Certified correlations of the spin-(½, 1) XXZ chain with rhombic anisotropy

Each cell n ∈ ℤ has spins aₙ and bₙ of lengths ½ and 1 (ħ = 1), and

H = Σₙ [aˣₙbˣₙ + aʸₙbʸₙ + bˣₙaˣₙ₊₁ + bʸₙaʸₙ₊₁ + 3 (aᶻₙbᶻₙ + bᶻₙaᶻₙ₊₁) − 0.25 [(bˣₙ)² − (bʸₙ)²]].

Bound the mean of O = (bᶻₙ)², averaged over n, in every ground state, and then other correlations.

Bounds, including those on probabilities, are rounded outwards (lower ones down, upper ones up). Widths and probabilities come from the printed bounds.

The spectrum of O runs from 0 to 1. A matrix-product state of bond dimension χ = 16 has energy at most U = −3.17616 per cell. A ground state of H is a trial state for H + tΣₙO, so if that operator's energy is at least L(t), then t⟨O⟩ ≥ L(t) − U.

For t = 1, that operator is the sum of the translates of

K = aˣ₂bˣ₂ + aʸ₂bʸ₂ + bˣ₁aˣ₂ + bʸ₁aʸ₂ + 3 aᶻ₂bᶻ₂ + 3 bᶻ₁aᶻ₂ − 0.125 [(bˣ₁)² − (bʸ₁)²] − 0.125 [(bˣ₂)² − (bʸ₂)²] + 0.5 (bᶻ₁)² + 0.5 (bᶻ₂)².

The sectors of K begin at −2.252 for even parity under Π(−1)^(s − m) and −2.252 for odd. So ⟨O⟩ ≥ (−2.252 + 3.17616)/1 ≥ 0.924.

For t = −2, take

K = 0.6 (aˣ₁bˣ₁ + aʸ₁bʸ₁) + 0.4 (aˣ₂bˣ₂ + aʸ₂bʸ₂) + bˣ₁aˣ₂ + bʸ₁aʸ₂ + 0.1 aᶻ₁bᶻ₁ + 2.9 aᶻ₂bᶻ₂ + 3 bᶻ₁aᶻ₂ − 0.2 [(bˣ₁)² − (bʸ₁)²] − 0.05 [(bˣ₂)² − (bʸ₂)²] − 3.1 (bᶻ₁)² + 1.1 (bᶻ₂)².

The sectors of K begin at −5.15103 for even parity and −5.021 for odd. So ⟨O⟩ ≤ (−5.152 + 3.17616)/(−2) ≤ 0.988.

Averaged over translations, any state's density matrix on the consecutive sites a₁, b₁, a₂, b₂, a₃, b₃ (written a₁…b₃) has equal marginals on its first and last four spins. Minimizing the energy over all such matrices, at round values of t picked with hindsight from the optimization below, gives:

t | L(t) | ⟨O⟩
−1 | −4.1534 | ≤ 0.9773
−0.5 | −3.6643 | ≤ 0.9763
−0.2 | −3.37162 | ≤ 0.9773
0.2 | −2.98262 | ≥ 0.9677
0.5 | −2.6920 | ≥ 0.9683
1 | −2.2101 | ≥ 0.9660

With t optimized for each side, and shown rounded, the interval closes as follows. Each row rests on separate certificates, which are not printed. Widths are fractions of the operator's spectral range.

best cluster tried of each length, by L(0) | L(0) | best t (lower, upper) | ⟨O⟩ | width | time
b₁a₂b₂ | −3.225 | 1.49, −8.6 | 0.934 to 0.994 | 6.0% | 0.05 s
a₁…b₂ | −3.200 | 1.3, −3.1 | 0.935 to 0.987 | 5.2% | 0.06 s
b₁…b₃ | −3.1800 | 0.71, −1.0 | 0.961 to 0.980 | 1.9% | 0.2 s
a₁…b₃ | −3.17694 | 0.379, −0.44 | 0.9686 to 0.9762 | 0.76% | 0.9 s

Without any U, a₁…b₃ allows 0 to 1; with U = −3.01 (χ = 1), 0.866 to 1; with U = −3.17545 (χ = 2), 0.967 to 0.978.

The same method bounds other means. The last two columns, from the density matrix that gives L(0) and from the trial state, are uncertified.

operator | spectral range | proved on a₁…b₃ | width | at L(0) | trial state
aˣₙbˣₙ + aʸₙbʸₙ | 1.414 | −0.182 to −0.150 | 2.3% | −0.166 | −0.165
aᶻₙbᶻₙ | 1 | −0.4746 to −0.4659 | 0.87% | −0.4704 | −0.4710
(bˣₙ)² − (bʸₙ)² | 2 | 0.065 to 0.113 | 2.4% | 0.089 | 0.084
(bᶻₙ)² | 1 | 0.9686 to 0.9762 | 0.76% | 0.9725 | 0.9730
aˣₙbˣₙ | 1 | −0.096 to −0.078 | 1.8% | −0.087 | −0.086
aʸₙbʸₙ | 1 | −0.087 to −0.071 | 1.6% | −0.079 | −0.079
aˣₙaˣₙ₊₁ | 0.5 | 0.0038 to 0.0123 | 1.7% | 0.0081 | 0.0076
aᶻₙaᶻₙ₊₁ | 0.5 | 0.2190 to 0.2264 | 1.5% | 0.2228 | 0.2232
aʸₙaʸₙ₊₁ | 0.5 | 0.0018 to 0.0101 | 1.7% | 0.0059 | 0.0059

These averages over n have consequences. The spin bₙ has z component 0 with mean probability 2.3 to 3.2%.